LiB⁷⁺ at a bond length of 3, lowest δ state: a lower bound from the local energy, built term by term

An electron moves around two fixed nuclei on the z axis: A, of charge 5, at z = −1.5, and B, of charge 3, at z = 1.5. The boron nucleus is A, not B. The electron's distances are a from A and b from B. E is the lowest level with angular momentum 2 about the z axis. In atomic units, without the constant Coulomb energy between A and B,
  H = −∇²/2 + V, with V = −5/a − 3/b.
A large variational calculation gives E ≈ −2.31319 (computed), and the continuum for this symmetry starts at 0. The task is to prove a lower bound without a basis set.

The configurations are |a − b| ≤ 3 ≤ a + b. Let c = (a² + b² − 9)/(2ab), the cosine of the angle between the directions to A and B. The lowest state is unique and has no nodes beyond those that its symmetry forces, so it is χ times a function of a and b, where χ = (x + iy)². As ∇²χ = 0, ∇²(χf) = χΔf, where Δf = ∇²f + 2∇χ·∇f/χ. Then
  |∇a|² = 1, |∇b|² = 1, ∇a·∇b = c, Δa = 6/a, Δb = 6/b.

The local energy of φ = χ exp(−S) is
  W = Hφ/φ = V + ΔS/2 − |∇S|²/2.
For any state ψ of this form, integration by parts gives ⟨ψ|H − W|ψ⟩ = ∫|∇ψ − ψ∇φ/φ|²/2 ≥ 0, so E ≥ inf W (Barta's inequality). Here S must be finite inside the region. It may have cusps, but no kink across a surface, which would add a delta function to W. W is concave in the coefficients of S, so optimizing them is a convex problem with one constraint for each configuration, and only a few constraints are active. Adding a multiple of f to S changes W at the rate Δf/2 − ∇S·∇f. It can raise the best bound by at most its coefficient times the sum of these rates, weighted by the active constraints' Lagrange multipliers. Limits are for ε → 0⁺. Where W diverges, the constraint is that its leading coefficient is not negative, and the rates are those of that coefficient. The rates use the printed coefficients. Multipliers and optimized values are only computed. The multipliers add up to 1, apart from those where W diverges, and negligible ones are left out. “Proved” means that W ≥ the bound, with its denominators cleared, was verified rigorously for all configurations by Bernstein subdivision. Proved bounds are rounded down, and the gaps and their percentages come from the bounds and E as printed.

Start with S = αa + βb, for which
  W = (3α − 5)/a + 3(β − 1)/b − α²/2 − β²/2 − αβc.
With β = 1 and α = 1.67, E ≥ −3.57 is proved, which leaves a gap of 1.3 to the computed E.
At the optimum, the active constraints are:
  (1) a = 2, b = 5 (on the axis, on the side of A): W = −α²/2 − αβ − β²/2 + 3α/2 + 3β/5 − 31/10, multiplier 1
  (2) a = 3 + ε, b = ε (at B): εW → 3β − 3, multiplier 0.69
  (3) a = ε, b = 3 + ε (at A): εW → 3α − 5, multiplier 0.39
Constraint (1) lies on a = b − 3, where
  W = 3(β − 1)/b − (α + β)²/2 + (3α − 5)/(b − 3).

Each new term comes from a scan of simple ones, with constants sized from the variational wave function. Every candidate in turn is added, with all the coefficients roughly optimized, and one is picked by how much of the gap it closes, with a penalty for a long Δf. The other candidates shown are sampled afterwards, favouring those that gain, but leaving out any that beat it or nearly tie. Pairs of the candidates shown are tried too, though some may be skipped. A pair is kept only if it looks clearly better than those tried that include the term picked and have no tiny coefficient. The search also tries dropping a term that it added earlier, or changing any constant in it. These tries are reported only when they are adopted.

Round 1. About 25 candidates are tried for a term γf, including these:
  f = b/(2 + a), Δf = 6/(b(2 + a)) − 6b/(a(2 + a)²) − 2c/(2 + a)² + 2b/(2 + a)³.
  f = a/(3 + b), Δf = 6/(a(3 + b)) − 6a/(b(3 + b)²) − 2c/(3 + b)² + 2a/(3 + b)³.
  f = ln(5 + ab), Δf = −5(9 − 7a² − 7b² − a³b − ab³)/(ab(5 + ab)²).
  f = ln(1 + b), Δf = 6/(b(1 + b)) − 1/(1 + b)².
  f = a²/(2 + a²), Δf = 4(14 + 3a²)/(2 + a²)³.
The rates are left out, because not all their weighted sums are reliable.
With all the coefficients optimized again:
  f | best γ | bound
  b/(2 + a) | −3.2 | −3.09
  a/(3 + b) | −4.1 | −3.06
  ln(5 + ab) | 2.9 | −2.58
  ln(1 + b) | no gain (meaning under about 1% of what is left to gain)
  a²/(2 + a²) | no gain
Keep ln(5 + ab), so that S = αa + βb + γ ln(5 + ab).
With γ = 3, β = −0.05 and α = 0.61, E ≥ −2.6 is proved, which leaves a gap of 0.29.
At the optimum, the active constraints are:
  (1) a = 1.54, b = 4.54 (on the axis, on the side of A): multiplier 0.41
  (2) a = 4.55, b = 1.55 (on the axis, on the side of B): multiplier 0.35
  (3) a = 0.9, b = 2.1 (between A and B, on the side of A): multiplier 0.24
Constraint (2) lies on a = 3 + b, where
  W = 3(β − 1)/b + (3α − 5)/(3 + b) + 3γb/((3 + b)(5 + 3b + b²)) + 3γ(3 + b)/(b(5 + 3b + b²)) + γ/(5 + 3b + b²) − γ(3 + b)²/(2(5 + 3b + b²)²) − γb(3 + b)/(5 + 3b + b²)² − γb²/(2(5 + 3b + b²)²) − (α + β + γ(3 + b)/(5 + 3b + b²) + γb/(5 + 3b + b²))²/2.

Round 2. About 25 candidates are tried for a term δf, including these:
  f = b/(0.5 + a), Δf = 6/(b(0.5 + a)) − 6b/(a(0.5 + a)²) − 2c/(0.5 + a)² + 2b/(0.5 + a)³.
  f = ln(20 + a² + b²), Δf = 4(149 + 5a² + 5b²)/(20 + a² + b²)².
  f = a²/(5 + a), Δf = 14/(5 + a) − 10a/(5 + a)² + 2a²/(5 + a)³.
One more from the sample is left out, because its weighted sum of rates is unreliable.
With all the coefficients optimized again:
  f | rates at (1), (2), (3) | weighted sum | best δ | bound
  b/(0.5 + a) | −0.26, 0.031, 0.84 | 0.11 | 0.070 | −2.581
  ln(20 + a² + b²) | −0.30, −0.30, 0.66 | −0.070 | −3.2 | −2.452
  a²/(5 + a) | 0.034, −1.0, 0.73 | −0.16 | −0.82 | −2.534
Keep ln(20 + a² + b²), so that S = αa + βb + γ ln(5 + ab) + δ ln(20 + a² + b²).
With δ = −3, γ = 1.5, β = 0.7 and α = 1.38, E ≥ −2.457 is proved, which leaves a gap of 0.14.
At the optimum, the active constraints are:
  (1) a = 1.48, b = 3.19 (on the side of A): multiplier 0.82
  (2) a = 4.55, b = 1.55 (on the axis, on the side of B): multiplier 0.18

Round 3. Try other constants in the term ln(5 + ab), written as ln(k + ab):
  k = 1: −2.535
  k = 2: −2.504
  k = 10: −2.427
  k = 30: −2.528
Keep k = 10, so that S = αa + βb + γ ln(10 + ab) + δ ln(20 + a² + b²).
With δ = −3, γ = 2, β = 0.74 and α = 1.415, E ≥ −2.431 is proved, which leaves a gap of 0.12.
At the optimum, the active constraints are:
  (1) a = 1.34, b = 2.73 (on the side of A): multiplier 0.575
  (2) a = 4.8, b = 1.8 (on the axis, on the side of B): multiplier 0.21
  (3) a = 1.8, b = 4.8 (on the axis, on the side of A): multiplier 0.21
  (4) a = 1/ε + 3, b = 1/ε (far away, on the axis, on the side of B): W → −α²/2 − αβ − β²/2, multiplier 0.005

Round 4. About 25 candidates are tried for a term ηf, including these:
  f = a/(1 + b), Δf = 6/(a(1 + b)) − 6a/(b(1 + b)²) − 2c/(1 + b)² + 2a/(1 + b)³.
  f = a/(a + b), Δf = 6/(a(a + b)) − 2(4 + c)/(a + b)² − 6a/(b(a + b)²) + 4a(1 + c)/(a + b)³.
  f = b/(0.5 + a).
  f = ln(50 + a² + b²), Δf = 4(359 + 5a² + 5b²)/(50 + a² + b²)².
  f = ln(20 + ab), Δf = −5(36 − 28a² − 28b² − a³b − ab³)/(ab(20 + ab)²).
  f = a²/(20 + a²), Δf = 14/(20 + a²) − 22a²/(20 + a²)² + 8a⁴/(20 + a²)³.
  f = a²/(5 + a).
With all the coefficients optimized again:
  f | rates at (1), (2), (3), (4) | weighted sum | best η | bound
  a/(1 + b) | 0.14, −0.19, −0.0053, 0 | 0.039 | 0.14 | −2.424
  a/(a + b) | 0.038, 0.0013, −0.0013, 0 | 0.022 | 0.38 | −2.423
  b/(0.5 + a) | 0.24, 0.00077, −0.086, 0 | 0.12 | 0.034 | −2.424
  ln(50 + a² + b²) | 0.121, −0.179, −0.179, 0 | −0.0056 | −2.6 | −2.413
  ln(20 + ab) | 0.110, −0.136, −0.136, 0 | 0.0061 | no gain
  a²/(20 + a²) | 0.11, −0.16, −0.029, 0 | 0.024 | 2.4 | −2.398
  a²/(5 + a) | 0.36, −1.0, −0.077, −2.2 | −0.030 | −0.17 | −2.425
Keep a²/(20 + a²), so that S = αa + βb + γ ln(10 + ab) + δ ln(20 + a² + b²) + ηa²/(20 + a²).
With η = 2.5, δ = −3.8, γ = 1.7, β = 0.89 and α = 1.29, E ≥ −2.4 is proved, which leaves a gap of 0.087.
At the optimum, the active constraints are:
  (1) a = 1.08, b = 2.57 (on the side of A): multiplier 0.47
  (2) a = 2.7, b = 5.7 (on the axis, on the side of A): multiplier 0.33
  (3) a = 4.5, b = 1.5 (on the axis, on the side of B): multiplier 0.18
  (4) a = 1/ε + 3, b = 1/ε (far away, on the axis, on the side of B): W → −α²/2 − αβ − β²/2, multiplier 0.02

Round 5. About 25 candidates are tried for a term ζf, including these:
  f = b/(5 + a), Δf = 6/(b(5 + a)) − 6b/(a(5 + a)²) − 2c/(5 + a)² + 2b/(5 + a)³.
  f = a²/(2 + a), Δf = 14/(2 + a) − 10a/(2 + a)² + 2a²/(2 + a)³.
  f = a/(a + b).
  f = a², Δf = 14. It makes ε²W → −2ζ² at a = 1/ε + 3, b = 1/ε, so ζ = 0.
  f = b²/(30 + b²), Δf = 180(70 + b²)/(30 + b²)³.
With all the coefficients optimized again:
  f | rates at (1), (2), (3), (4) | weighted sum | best ζ | bound
  b/(5 + a) | 0.12, −0.11, 0.013, 0 | 0.022 | 2.1 | −2.374
  a²/(2 + a) | 0.87, −0.72, −1.2, −2.2 | −0.089 | −0.92 | −2.373
  a/(a + b) | 0.13, −0.027, −0.028, 0 | 0.047 | 0.82 | −2.382
  b²/(30 + b²) | 0.14, −0.14, 0.021, 0 | 0.023 | 2.7 | −2.357
Keep b²/(30 + b²), so that S = αa + βb + γ ln(10 + ab) + δ ln(20 + a² + b²) + ηa²/(20 + a²) + ζb²/(30 + b²).
With ζ = 2.7, η = 3.4, δ = −4.2, γ = 1.4, β = 0.705 and α = 1.284, E ≥ −2.358 is proved, which leaves a gap of 0.045.

So far, S = 1.284a + 0.705b + 1.4 ln(10 + ab) − 4.2 ln(20 + a² + b²) + 3.4a²/(20 + a²) + 2.7b²/(30 + b²)
gives E ≥ −2.358. The gap is 3.6% of the first one, and 1.9% of the binding energy. Optimized, all the terms give −2.357, and leaving out one that was added earlier would give:
  without ln(10 + ab): −3.56
  without ln(20 + a² + b²): −2.60
  without a²/(20 + a²): −2.404

The search went further. Those steps are left out, as each gained little or was not proved, but they did lead to a better bound. The best one proved is E ≥ −2.351, which leaves a gap of 0.038, and comes from
  S = 1.652a + 0.516b + 0.71 ln(10 + ab) − 4.08 ln(20 + a² + b²) + 3a²/(20 + a²) + 4.2b²/(30 + b²) − 1.1a/(3 + b).